An electron in a nanocrystal of cubic symmetry with 36 facets

In nm, the crystal is cut out by x + y ≤ 5 and 2x + y ≤ 8, with their images under every permutation and sign change of x, y and z. Bound the lowest eigenvalue λ of the continuum −∇² with hard walls, and the confinement energy 38.1λ/m meV for an effective mass of m = 0.2 electron masses.

Bounds are rounded outwards (lower ones down, upper ones up). Gaps, percentages and energies in meV come from the printed bounds.

facet | copies | corners | area | distance from (0, 0, 0) | copies×area/distance
x + y = 5 | 12 | (3, 2, −2), (5/2, 5/2, −5/2), (2, 3, −2), (2, 3, 2), (5/2, 5/2, 5/2), (3, 2, 2) | 9√2/2 | 5√2/2 | 108/5
2x + y = 8 | 24 | (3, 2, −2), (3, 2, 2), (4, 0, 0) | 2√5 | 8√5/5 | 30

The volume is 90 + 128 = 218, and a ball of that volume has a lower level (Faber–Krahn), so λ ≥ 0.7080. A trial state that is constant on scaled copies of the surface gives λ ≤ π²Σ(area/distance)/(3×volume) ≈ π²×51.600/(3×218.00), at most 0.7788.

The section at height z or −z has the area S = 42 − 2z² for 0 ≤ z ≤ 2, 50 − 4z² for 2 ≤ z ≤ 5/2, 100 − 40z + 4z² for 5/2 ≤ z ≤ 3 and 256 − 128z + 16z² for 3 ≤ z ≤ 4. By Faber–Krahn in the plane it costs at least V = (2.4048255…)²π/S, so the lowest level of −f″ + Vf is a lower bound. With each slab's least V, integrate −f″ + Vf = 0.652f downwards from f(4) = 0:

down to z | largest S | V ≥ | −f′/f
3.75 | 1.000 | 18.1 | 5.36
3.5 | 4.000 | 4.54 | 2.79
3.25 | 9.000 | 2.01 | 1.86
3 | 16.00 | 1.13 | 1.35
2.75 | 20.25 | 0.897 | 1.06
2.5 | 25.00 | 0.726 | 0.852
2.25 | 29.75 | 0.610 | 0.694
2 | 34.00 | 0.534 | 0.566
1.75 | 35.88 | 0.506 | 0.463
1.5 | 37.50 | 0.484 | 0.377
1.25 | 38.88 | 0.467 | 0.302
1 | 40.00 | 0.454 | 0.235
0.75 | 40.88 | 0.444 | 0.172
0.5 | 41.50 | 0.437 | 0.113
0.25 | 41.88 | 0.433 | 0.057
0 | 42.00 | 0.432 | 0.0016

With no node and f still growing at the middle, λ ≥ 0.652. Among states even under x → −x, y → −y and z → −z, Liu's Crouzeix–Raviart bound (11052 faces) puts the first two levels above 0.690 and 2.11. Given the second, Lehmann–Goerisch turns each Ritz upper bound into a lower one, here with polynomials on 84 tetrahedra:

degree | functions | lower | upper | gap/upper | time
2 | 121 | 0.718 | 0.732 | 1.9% | 20 ms
3 | 396 | 0.72231 | 0.72327 | 0.13% | 40 ms
4 | 926 | 0.72260 | 0.72287 | 0.037% | 90 ms
6 | 3087 | 0.722705 | 0.722755 | 0.0069% | 0.6 s

With 0.722705 ≤ λ ≤ 0.722755, the energy is 137.675 to 137.685 meV, of which Faber–Krahn proves 98% and the slices 90%. The lowest level that is odd under x → −x lies in [1.47583, 1.47658], by the same method, so it is 143.46 to 143.62 meV higher.